Foreseeing from small pieces where a 2-RDM bound needs help: three C–H σ bonds and one C–O σ bond of allyl alcohol

Allyl alcohol (C₃H₆O, SMILES C=CCO, with its heavy atoms numbered from the left). Bond lengths in Å: C3–O 1.40; C2–H7 1.08; C3–H8, C3–H9 1.10. We keep 8 electrons in 8 localized RHF/cc-pVDZ orbitals, and freeze the other 24. Filled in the mean field: 1 = σ(C3–O), 2 = σ(C2–H7), 3 = σ(C3–H8), 4 = σ(C3–H9). Empty: 5 = σ*(C3–O), 6 = σ*(C3–H8), 7 = σ*(C3–H9), 8 = σ*(C2–H7).

H = Σ h_pq E_pq + ½ Σ (pq|rs)(E_pq E_rs − δ_qr E_ps), where E_pq = a_p†a_q + b_p†b_q, and a and b annihilate up and down electrons. Our bounds are for this finite model, defined by these rounded integrals, with h_pq = h_qp, (pq|rs) = (qp|rs) = (rs|pq) and all others zero. Repulsion integrals under 15 were replaced by their mean field. All energies are in millihartree.
h11 = −3739, h22 = −2780, h33 = −3437, h44 = −3441, h55 = −2807, h66 = −2603, h77 = −2589, h88 = −1859, h12 = 35, h13 = −94, h14 = −137, h15 = −297, h16 = −47, h17 = −47, h18 = −23, h23 = −19, h24 = −11, h25 = 9, h28 = −163, h34 = −144, h35 = −74, h36 = −397, h37 = −57, h45 = −72, h46 = −56, h47 = −398, h56 = 14, h57 = −1, h58 = 59, h67 = 39, h68 = −39, h78 = −25
(11|11) = 824, (11|22) = 208, (11|33) = 388, (11|44) = 394, (11|55) = 696, (11|66) = 404, (11|77) = 403, (11|88) = 213, (22|22) = 701, (22|33) = 246, (22|44) = 241, (22|55) = 233, (22|66) = 241, (22|77) = 237, (22|88) = 645, (33|33) = 698, (33|44) = 408, (33|55) = 437, (33|66) = 631, (33|77) = 417, (33|88) = 241, (44|44) = 698, (44|55) = 442, (44|66) = 419, (44|77) = 633, (44|88) = 238, (55|55) = 668, (55|66) = 454, (55|77) = 453, (55|88) = 235, (66|66) = 624, (66|77) = 429, (66|88) = 238, (77|77) = 628, (77|88) = 235, (88|88) = 647
(15|15) = 178, (28|28) = 154, (34|34) = 17, (35|35) = 24, (36|36) = 153, (37|37) = 20, (45|45) = 24, (46|46) = 20, (47|47) = 153, (56|56) = 27, (57|57) = 26, (67|67) = 22
(11|14) = 16, (11|15) = −95, (11|18) = 23, (11|25) = −20, (11|28) = 31, (11|35) = 37, (11|36) = 90, (11|45) = 36, (11|47) = 88, (11|56) = 17, (11|57) = 18, (11|67) = −23, (22|15) = 31, (22|25) = 32, (22|36) = 21, (22|47) = 23, (33|15) = 83, (33|16) = 24, (33|28) = 24, (33|34) = 20, (33|46) = 28, (33|47) = 96, (33|57) = −23, (44|14) = 15, (44|15) = 82, (44|17) = 23, (44|28) = 26, (44|34) = 21, (44|36) = 96, (44|37) = 29, (44|56) = −26, (44|57) = 18, (55|15) = −21, (55|18) = 17, (55|25) = −20, (55|28) = 34, (55|35) = 23, (55|36) = 111, (55|45) = 23, (55|47) = 109, (55|67) = −18, (66|15) = 86, (66|16) = 17, (66|28) = 26, (66|46) = 20, (66|47) = 103, (66|57) = −16, (77|15) = 87, (77|17) = 17, (77|28) = 27, (77|36) = 103, (77|37) = 20, (77|56) = −19, (88|15) = 29, (88|25) = 28, (88|36) = 23, (88|47) = 25
(15|36) = 36, (15|47) = 37, (16|56) = 16, (17|57) = 16, (34|37) = 16, (34|46) = 16, (34|67) = 15, (35|56) = 21, (36|47) = 43, (37|67) = 18, (45|57) = 21, (46|67) = 18

We want to raise a lower bound on the energy E of the lowest singlet. In a large molecule, trying every condition would be too slow. Can small pieces of it, as in the method of increments, tell us which to add? The variational 2-RDM (two-electron reduced density matrix) lower bound, or bootstrap, is a semidefinite program. Its unknowns are the one- and two-body moments (expectation values), and it minimizes ⟨H⟩ under conditions that the true state meets. The moments that it finds, the minimizer, need not be those of any state. They can be taken real, and averaged over spin rotations. We start with the sum rules ⟨N⟩ = 8, ⟨E_pq N⟩ = 8⟨E_pq⟩ and ⟨S²⟩ = 0, and with ⟨O†O⟩ ≥ 0 for every O that removes two electrons (the P condition), adds two (Q) or moves one (G). At each step we try several further conditions, and keep the cheapest that gains at least nine tenths as much as the best.

For orbital 1, say, α1 = a1†a1, β1 = b1†b1, α1′ = 1 − α1, n1 = E11, m1 = 2 − n1, S1 is its spin, and s1 and d1 project on single and double occupation. A configuration lists the number of electrons in each orbital. The upper bound comes from a trial state, here the lowest singlet eigenvector, at −16430.302. Its main configurations, with their weights rounded down, are 22220000 96.6%, 22020200 0.76%, 22200020 0.76%, 20220002 0.72%, 02222000 0.68%, 22110110 0.13%. Numbers are computed in floating point unless they are called proved. Proved bounds are rounded outwards. Unproved energies and gains can be off by 1 in their last digit, as we round them so that they add up. Working uses the printed numbers, an expectation value given without working uses the unrounded moments, and a 0 may be a small number rounded.

We group each empty orbital with the filled one with which it has the largest exchange integral (pq|pq), which gives {1,5}, {2,8}, {3,6} and {4,7}. A piece is a few of these groups, with the other orbitals frozen at their mean-field occupations. P, Q and G are exact for two electrons or two holes, so the error starts with pairs of groups. We compare them with the lowest singlet of each such piece that has two to four empty orbitals.
piece | filled orbitals | largest integral that excites both | gap
{1,2,5,8} | σ(C3–O) and σ(C2–H7) | none | 0.042
{1,3,5,6} | σ(C3–O) and σ(C3–H8) | (15|36) = 36 | 0.373
{1,4,5,7} | σ(C3–O) and σ(C3–H9) | (15|47) = 37 | 0.363
{2,3,6,8} | σ(C2–H7) and σ(C3–H8) | none | 0.001
{2,4,7,8} | σ(C2–H7) and σ(C3–H9) | none | 0.000
{3,4,6,7} | σ(C3–H8) and σ(C3–H9) | (36|47) = 43 | 0.657
If these errors simply added, the whole bound's would be 1.436.

Step 1. P, Q and G give −16432.380, which leaves a gap of 2.078. We show a few of the moments, rounded, in units of 10⁻⁵. We mostly pick ones that differ a lot from the trial state's, or that a test below depends on.
moment | meaning | trial state | minimizer
d5 | σ*(C3–O) doubly occupied | 735 | 831
m1m2 | holes in σ(C3–O) times holes in σ(C2–H7) | 24 | 1737
m1n8 | holes in σ(C3–O) times electrons in σ*(C2–H7) | 26 | 1757
m3n6 | holes in σ(C3–H8) times electrons in σ*(C3–H8) | 3376 | 3647
S1·S5 | spin correlation of σ(C3–O) and σ*(C3–O) | −110 | −94
E53² | a pair from σ(C3–H8) to σ*(C3–O) | −1987 | −4370
E76² | a pair from σ*(C3–H8) to σ*(C3–H9) | 299 | 723
Against the trial state, the minimizer changes the terms of H that move no electrons by +3.23. Among the others, it saves most on moving a pair from σ(C3–H8) to σ*(C3–O) (−0.57), then a pair from σ(C3–H9) to σ*(C3–O) (−0.57), then a pair from σ(C3–O) to σ*(C3–O) (−0.51).
With K = n5 + n6 + n7 + n8 electrons excited, ⟨K(K − 1)⟩/⟨K⟩ would be 1 for double excitations alone. It is 1.05 in the trial state and 2.42 in the minimizer, whose excitations come in larger bunches.

To find the numbered tests, we scan thousands of simple inequalities at the minimizer, and pick a few that it breaks, favouring short ones with a large estimated gain.

Erdahl's T1 condition is ⟨O†O + OO†⟩ ≥ 0 for any sum O of products of three annihilators. The three-body terms cancel.
(1) This tests the amplitude for moving a pair from σ*(C3–H8) to σ*(C3–H9) with the T1 operators u = a3a6b6 and v = a3a7b7, writing (u,v) for ⟨u†v + vu†⟩.
(u,u) = ⟨α3α6β6 + α3′α6′β6′⟩ = ⟨α3′ − α3′α6 − α3′β6 + α6β6⟩ = 979 − 954 − 870 + 856 = 11
(v,v) = ⟨α3α7β7 + α3′α7′β7′⟩ = ⟨α3′ − α3′α7 − α3′β7 + α7β7⟩ = 979 − 188 − 214 + 852 = 1429
(u,v) = ⟨a7†b7†b6a6⟩ = 361
For O = 5u − v, (O,O) = 25(11) + 1429 − 10(361) = −1906, which is impossible. The trial state gives 996.

(2) X = α1′ + β5 − α5 takes integer values, so X(X − 1) ≥ 0.
⟨½X(X − 1)⟩ = ⟨α5 − α1′α5 + α1′β5 − α5β5⟩ = 879 − 840 + 777 − 831 = −15, which is impossible. The trial state gives 1.7.

T2 is like T1, but for products of a creator followed by two annihilators. Braces limit O to some orbitals. Doublet or quartet limits O to that spin. We can ask that a few orbitals have a positive reduced density matrix, with only the electron numbers and spins that the other orbitals can complete. Its higher moments are new unknowns, shared with any other condition on those orbitals.
A condition's cost is its number of Lagrange multipliers: one for an equation or inequality, and r(r + 1)/2 for each spin block with r rows, which makes 6304 for P, Q and G. Its gain is the rise in the bound when we add it and solve again. Its gain in its piece is defined in the same way, for the piece made of its own orbitals, with the conditions kept so far that lie there.
condition | cost | gain in its piece | gain
T1 on {1,3,5,6} | 220 | 0.357 | 0.312
T1 on {2,3,6,8} | 220 | 0.000 | 0.007
quartet T2 on {3,4,6,7} | 300 | 0.618 | 0.523
density matrix of {1,2,5,8} | 945 | 0.042 | 0.186
density matrix of {1,4,5,7} | 945 | 0.363 | 0.529
density matrix of {2,4,7,8} | 945 | 0.000 | 0.013
We keep quartet T2 on {3,4,6,7}, and the gap falls to 1.555.

Step 2.
moment | meaning | trial state | minimizer
d5 | σ*(C3–O) doubly occupied | 735 | 829
m1m2 | holes in σ(C3–O) times holes in σ(C2–H7) | 24 | 1660
m1n8 | holes in σ(C3–O) times electrons in σ*(C2–H7) | 26 | 1682
E51² | a pair from σ(C3–O) to σ*(C3–O) | −16678 | −16983
E61E56 | electrons from σ(C3–O) to σ*(C3–H8) and from σ*(C3–H8) to σ*(C3–O) | −17 | −135
⟨K(K − 1)⟩/⟨K⟩ is 2.31, against 1.05 in the trial state.

The negative eigenvalues of the whole T1 matrix, over spin orbitals, add up to −14983 in those units, with most weight on products of the orbitals 158 (4%), 457 (4%), 236 (4%) and 356 (4%). Those of T2 add up to −66399, led by 2†18 (2%), 5†15 (2%), 1†47 (1%) and 1†15 (1%).

(3) This tests the amplitude for moving an electron from σ(C3–O) to σ*(C3–O) with the T2 operators u = b5†a1a5 and v = b6†a5a6.
(u,u) = ⟨α1α5β5′ + α1′α5′β5⟩ = ⟨α5 − α1′α5 + α1′β5 − α5β5⟩ = 882 − 840 + 778 − 829 = −9, which is already impossible
(v,v) = ⟨α5α6β6′ + α5′α6′β6⟩ = ⟨β6 + α5α6 − α5β6 − α6β6⟩ = 948 + 283 − 262 − 835 = 134
(u,v) = ⟨a6†b5†b6a1⟩ = −42
For O = 5u + v, (O,O) = 25(−9) + 134 + 10(−42) = −511, which is impossible. The trial state gives 135.

(4) W = 3 S1·S5 − S5·S6 vanishes unless σ*(C3–O) has an unpaired electron. If only orbital 1 has one too, W ≥ −9/4, and if only 6 has, W ≥ −¼. If both have, W is ½ in the quartet and −½ ± ½√13 in the doublets. So, rounding down, W ≥ −(19/8) s5.
⟨(19/8) s5 + 3 S1·S5 − S5·S6⟩ = (19/8)(107) + 3(−92) − 31 ≈ −53, which is impossible. The trial state gives 26.

T2′ extends T2 by letting each of its two squares add its own single annihilators, on any of the same orbitals, to O.
condition | cost | gain in its piece | gain
T1 on {1,3,5,6} | 220 | 0.357 | 0.238
T1 on {1,4,5,7} | 220 | 0.348 | 0.274
density matrix of {1,4,5,7} | 945 | 0.363 | 0.454
density matrix of {2,3,6,8} | 945 | 0.001 | 0.026
T1 on {1,2,3,5,6,8} | 2695 | 0.458 | 0.353
T2′ on {1,2,5,8} | 2928 | 0.042 | 0.147
T2′ on {2,4,7,8} | 2928 | 0.000 | 0.008
We keep the density matrix of {1,4,5,7}, and the gap falls to 1.101.

Step 3.
moment | meaning | trial state | minimizer
m1m2 | holes in σ(C3–O) times holes in σ(C2–H7) | 24 | 1639
m1n8 | holes in σ(C3–O) times electrons in σ*(C2–H7) | 26 | 1663
m2n8 | holes in σ(C2–H7) times electrons in σ*(C2–H7) | 2971 | 3000
m3n8 | holes in σ(C3–H8) times electrons in σ*(C2–H7) | 29 | 451
E51² | a pair from σ(C3–O) to σ*(C3–O) | −16678 | −16954
⟨K(K − 1)⟩/⟨K⟩ is 2.01, against 1.05 in the trial state.

(5) X = α2′ + β2′ + α3′ − α8 − β8 takes integer values, so X(X − 1) ≥ 0.
⟨½X(X − 1)⟩ = ⟨α8 + β8 + α2′β2′ + α2′α3′ + β2′α3′ − α2′α8 − β2′α8 − α2′β8 − β2′β8 − α3′α8 − α3′β8 + α8β8⟩ = 756 + 756 + 751 + 90 + 92 − 750 − 750 − 750 − 750 − 114 − 112 + 749 = −32, which is impossible. The trial state gives 1.9.

From here on, if no candidate gains much, we also try T2′ on one or two pieces of three groups, which we pick by an estimate on the whole molecule.
condition | cost | gain in its piece | gain
T1 on {1,3,5,6} | 220 | 0.357 | 0.210
T1 on {2,3,6,8} | 220 | 0.000 | 0.012
T1 on {2,4,7,8} | 220 | 0.000 | 0.002
T1 on {3,4,6,7} | 220 | 0.000 | 0.022
T1 on {1,2,3,5,6,8} | 2695 | 0.458 | 0.352
T2′ on {1,2,5,8} | 2928 | 0.042 | 0.122
T2′ on {1,4,5,7} | 2928 | 0.000 | 0.000
quartet T2 on {1,2,4,5,7,8} | 4095 | 0.067 | 0.100
quartet T2 on {1,3,4,5,6,7} | 4095 | 0.497 | 0.490
We keep quartet T2 on {1,3,4,5,6,7}, and the gap falls to 0.611.

Step 4. The unit is now 10⁻⁴.
moment | meaning | trial state | minimizer
m1m2 | holes in σ(C3–O) times holes in σ(C2–H7) | 2 | 157
m1n8 | holes in σ(C3–O) times electrons in σ*(C2–H7) | 3 | 157
E51² | a pair from σ(C3–O) to σ*(C3–O) | −1668 | −1683
E63² | a pair from σ(C3–H8) to σ*(C3–H8) | −1765 | −1778
E81n5 | an electron from σ(C3–O) to σ*(C2–H7), times electrons in σ*(C3–O) | 0 | −11
Against the trial state, the minimizer changes the terms of H that move no electrons by +1.38. Among the others, it saves most on moving a pair from σ(C3–O) to σ*(C3–O) (−0.27), then a pair from σ(C3–H8) to σ*(C3–H8) (−0.20), then a pair from σ(C3–H9) to σ*(C3–H9) (−0.19).
⟨K(K − 1)⟩/⟨K⟩ is 1.66, against 1.05 in the trial state.

The negative eigenvalues of T1 add up to −439, led by 158 (14%), 236 (13%), 247 (5%) and 258 (4%). Those of T2 add up to −1954, led by 2†15 (4%), 8†28 (4%), 8†36 (3%) and 5†15 (3%).

(6) This tests the amplitude for moving an electron from σ(C3–O) to σ*(C2–H7) with the T1 operators u = a1a5b8 and v = a1b1a5.
(u,u) = ⟨α1α5β8 + α1′α5′β8′⟩ = ⟨α1′ − α1′α5 − α1′β8 + α5β8⟩ = 81 − 80 − 39 + 34 = −4, which is already impossible
(v,v) = ⟨α1β1α5 + α1′β1′α5′⟩ = ⟨α5 + α1′β1′ − α1′α5 − β1′α5⟩ = 84 + 72 − 80 − 73 = 3
(u,v) = ⟨b8†b1α1′ − b8†b1α5⟩ = 2 − (−3) = 5
For O = 2u − v, (O,O) = 4(−4) + 3 − 4(5) = −33, which is impossible. The trial state gives 4.5.

condition | cost | gain in its piece | gain
T1 on {2,3,6,8} | 220 | 0.000 | 0.013
T1 on {2,4,7,8} | 220 | 0.000 | 0.002
quartet T2 on {1,3,5,6} | 300 | 0.357 | 0.000
density matrix of {1,2,5,8} | 945 | 0.042 | 0.147
density matrix of {3,4,6,7} | 945 | 0.040 | 0.085
T1 on {1,2,3,5,6,8} | 2695 | 0.458 | 0.117
T1 on {1,3,4,5,6,7} | 2695 | 0.112 | 0.155
T2′ on {1,4,5,7} | 2928 | 0.000 | 0.000
T2′ on {2,3,4,6,7,8} | 30201 | 0.083 | 0.071
We keep the density matrix of {1,2,5,8}, and the gap falls to 0.464.

Step 5.
moment | meaning | trial state | minimizer
m2n6 | holes in σ(C2–H7) times electrons in σ*(C3–H8) | 3 | 11
m3n5 | holes in σ(C3–H8) times electrons in σ*(C3–O) | 15 | 38
n5n6 | electrons in σ*(C3–O) times electrons in σ*(C3–H8) | 10 | 32
E86 | an electron from σ*(C3–H8) to σ*(C2–H7) | 6 | 14
E63² | a pair from σ(C3–H8) to σ*(C3–H8) | −1765 | −1779

(7) This tests the amplitude for moving an electron from σ*(C3–H8) to σ*(C2–H7) with the T1 operators u = a2a3a6 and v = a2a3a8.
(u,u) = ⟨α2α3α6 + α2′α3′α6′⟩ = ⟨α6 + α2′α3′ − α2′α6 − α3′α6⟩ = 93 + 1 − 3 − 91 = 0
(v,v) = ⟨α2α3α8 + α2′α3′α8′⟩ = ⟨α8 + α2′α3′ − α2′α8 − α3′α8⟩ = 75 + 1 − 75 − 1 = 0
(u,v) = ⟨a8†a6 − a8†a6α2′ − a8†a6α3′⟩ = 7 − 2 − 1 = 4
For O = u − v, (O,O) = 0 + 0 − 2(4) = −8, which is impossible. The trial state gives 1.4.

condition | cost | gain in its piece | gain
quartet T2 on {2,3,6,8} | 300 | 0.000 | 0.013
density matrix of {3,4,6,7} | 945 | 0.040 | 0.072
T1 on {1,3,4,5,6,7} | 2695 | 0.112 | 0.133
T2′ on {1,2,5,8} | 2928 | 0.000 | 0.000
T2′ on {1,3,5,6} | 2928 | 0.373 | 0.002
T2′ on {1,4,5,7} | 2928 | 0.000 | 0.000
T2′ on {2,4,7,8} | 2928 | 0.000 | 0.005
quartet T2 on {1,2,3,5,6,8} | 4095 | 0.338 | 0.018
quartet T2 on {1,2,4,5,7,8} | 4095 | 0.007 | 0.006
quartet T2 on {2,3,4,6,7,8} | 4095 | 0.033 | 0.031
We keep T1 on {1,3,4,5,6,7}, and the gap falls to 0.331.

Step 6.
moment | meaning | trial state | minimizer
m2m4 | holes in σ(C2–H7) times holes in σ(C3–H9) | 3 | 19
m4n8 | holes in σ(C3–H9) times electrons in σ*(C2–H7) | 3 | 20
n6n8 | electrons in σ*(C3–H8) times electrons in σ*(C2–H7) | 3 | 17
E63² | a pair from σ(C3–H8) to σ*(C3–H8) | −1765 | −1776
E63E74 | electrons from σ(C3–H8) to σ*(C3–H8) and from σ(C3–H9) to σ*(C3–H9) | −730 | −754

The negative eigenvalues of T1 add up to −120, led by 236 (18%), 478 (12%), 238 (11%) and 248 (8%). Those of T2 add up to −387, led by 8†36 (6%), 2†47 (4%), 6†28 (3%) and 7†28 (3%).

condition | cost | gain in its piece | gain
quartet T2 on {2,3,6,8} | 300 | 0.000 | 0.013
density matrix of {2,4,7,8} | 945 | 0.000 | 0.006
density matrix of {3,4,6,7} | 945 | 0.040 | 0.019
T1 on {1,2,3,5,6,8} | 2695 | 0.341 | 0.017
T2′ on {1,3,5,6} | 2928 | 0.373 | 0.000
T2′ on {1,4,5,7} | 2928 | 0.000 | 0.000
quartet T2 on {2,3,4,6,7,8} | 4095 | 0.033 | 0.029
T2′ on {1,2,4,5,7,8} | 30201 | 0.021 | 0.011
T2′ on {1,3,4,5,6,7} | 30201 | 0.209 | 0.205
We keep T2′ on {1,3,4,5,6,7}, and the gap falls to 0.126.

At one of the six steps, a condition with the largest gain in its piece also gained most in the whole. These six additions cost 39181. Leaving out each addition in turn would lose 0.000, 0.000, 0.000, 0.117, 0.000 and 0.205. So quartet T2 on {1,3,4,5,6,7}, for one, could now be dropped. For comparison, P, Q and G would leave 0.334 with all of T1 at a cost of 15792, or 0.026 with all of T2′ at a cost of 164856.

For the conditions that we kept, the Lagrange multipliers write H as a constant plus terms with nonnegative expectation values (a sum-of-squares certificate, too long to print). Rounding them and the trial state, checking in exact arithmetic and rounding the result outwards proves −16430.429 ≤ E ≤ −16430.302.
Evaluating the certificate in the trial state shows where the remaining gap is, rounded so as to add up: 0.006 in P, 0.004 in Q, 0.058 in G, 0.009 in the density matrix of {1,2,5,8} and 0.049 in T2′ on {1,3,4,5,6,7}. The other conditions have under 0.001 each.